Smearing bounds for an electron gas in three bands

Point charges Z fill space on a rigid background of charge density −3/(4πr_s³), with Coulomb forces, in Hartree units. We bound the ground-state energy per particle, ε, at r_s = 0.2, 1.5, 8 and 50.

Species | Fixed share | Z | Principal masses | Statistics
A | 0.6 | 1 | 1, 1, 5 | Fermi, two flavours
B | 0.2 | 1 | 5 | Fermi, twelve flavours
C | 0.2 | 1 | 8, 8, 160 | Fermi, six flavours

Bounds are rounded outwards (lower ones down, upper ones up) unless marked ≈ or "about", and each species' trial energy is rounded up. Gaps come from the printed numbers.

Following Lieb and Narnhofer, smear each charge over a radius R, with a share Q(y) of it within yR. By Newton's theorem that lowers the repulsion, and with the self-energies Z²α/R added the electrostatic energy is positive. Here α = (1 + ∫₀¹Q²/y² dy)/2. The background costs ZβR²/(2r_s³) more, with β = ∫₀¹y² dQ. The best R = r_s∛(Zα/β) bounds the potential energy by −cZ^(5/3)/r_s, where c = (3/2)∛(α²β).

(a) The density ∝ y(1 + 3y²)(1 − y²) has Q = (6/5)y⁴ + (8/5)y⁶ − (9/5)y⁸, so Q²/y² = (36/25)y⁶ + (96/25)y⁸ − (44/25)y¹⁰ − (144/25)y¹² + (81/25)y¹⁴. Then 2α = 1 + 36/175 + 32/75 − 4/25 − 144/325 + 27/125 = 42496/34125, and β = 4/5 + 6/5 − 36/25 = 14/25. So ∛(α/β) = 1.036 and c ≤ 0.9016.

(b) The density ∝ (1 + 4y)(1 − y⁶) has Q = (15/37)y³ + (45/37)y⁴ − (5/37)y⁹ − (18/37)y¹⁰, so Q²/y² = (225/1369)y⁴ + (1350/1369)y⁵ + (2025/1369)y⁶ − (150/1369)y¹⁰ − (990/1369)y¹¹ − (1620/1369)y¹² + (25/1369)y¹⁶ + (180/1369)y¹⁷ + (324/1369)y¹⁸. Then 2α = 1 + 45/1369 + 225/1369 + 2025/9583 − 150/15059 − 165/2738 − 1620/17797 + 25/23273 + 10/1369 + 324/26011 = 1122614435/885258374, and β = 9/37 + 30/37 − 45/407 − 15/37 = 219/407. So ∛(α/β) = 1.056 and c ≤ 0.9005.

(c) The density ∝ (1 + 5y³)(1 − y³)/y² has Q = (7/9)y + (7/9)y⁴ − (5/9)y⁷, so Q²/y² = 49/81 + (98/81)y³ − (7/27)y⁶ − (70/81)y⁹ + (25/81)y¹². Then 2α = 1 + 49/81 + 49/162 − 1/27 − 7/81 + 25/1053 = 47/26, and β = 7/27 + 14/27 − 35/81 = 28/81. So ∛(α/β) = 1.378 and c ≤ 0.9842.

The uniform ball has α = β = 3/5 and c = 9/10, the best of these. Ideal Fermi seas, with the masses' geometric mean, bound the kinetic energy by (0.6 × 0.45968 + 0.2 × 0.022889 + 0.2 × 0.0083660)/r_s² ≈ 0.28206/r_s². From above, fermions take the best of a Fermi sea, a polarized one and a polarized determinant of Gaussians on a bcc lattice. The species are either mixed but independent, or apart in neutral domains, and the table has each one's energy per particle.

r_s | 0.2 | 1.5 | 8 | 50
ε ≥, (a) | 2.543 | −0.4758 | −0.1083 | −0.01792
ε ≥, (b) | 2.549 | −0.4750 | −0.1082 | −0.01790
ε ≥, (c) | 2.130 | −0.5308 | −0.1187 | −0.01958
ε ≥, uniform balls | 2.551 | −0.4747 | −0.1081 | −0.01789
A mixed | 9.663 (sea) | −0.0395 (sea) | −0.0506 (crystal) | −0.01229 (crystal)
B mixed | −0.165 (sea) | −0.1867 (crystal) | −0.0522 (crystal) | −0.00962 (crystal)
C mixed | −0.723 (polarized) | −0.2426 (crystal) | −0.0567 (crystal) | −0.00992 (crystal)
ε ≤, mixed | 5.621 | −0.1095 | −0.0521 | −0.01128
A apart | 13.986 (sea) | −0.0019 (sea) | −0.0556 (crystal) | −0.01428 (crystal)
B apart | 0.413 (sea) | −0.2309 (crystal) | −0.0823 (crystal) | −0.01602 (crystal)
C apart | −0.719 (sea) | −0.3596 (crystal) | −0.0926 (crystal) | −0.01667 (crystal)
ε ≤, apart | 8.331 | −0.1192 | −0.0683 | −0.01510
best gap/(0.9/r_s) | 68% | 59% | 35% | 16%

With each species in its own neutral domain, the kinetic bound becomes about 0.40599/r_s², so ε ≥ 5.649 at r_s = 0.2. That exceeds the upper bound, so there they don't separate in that way.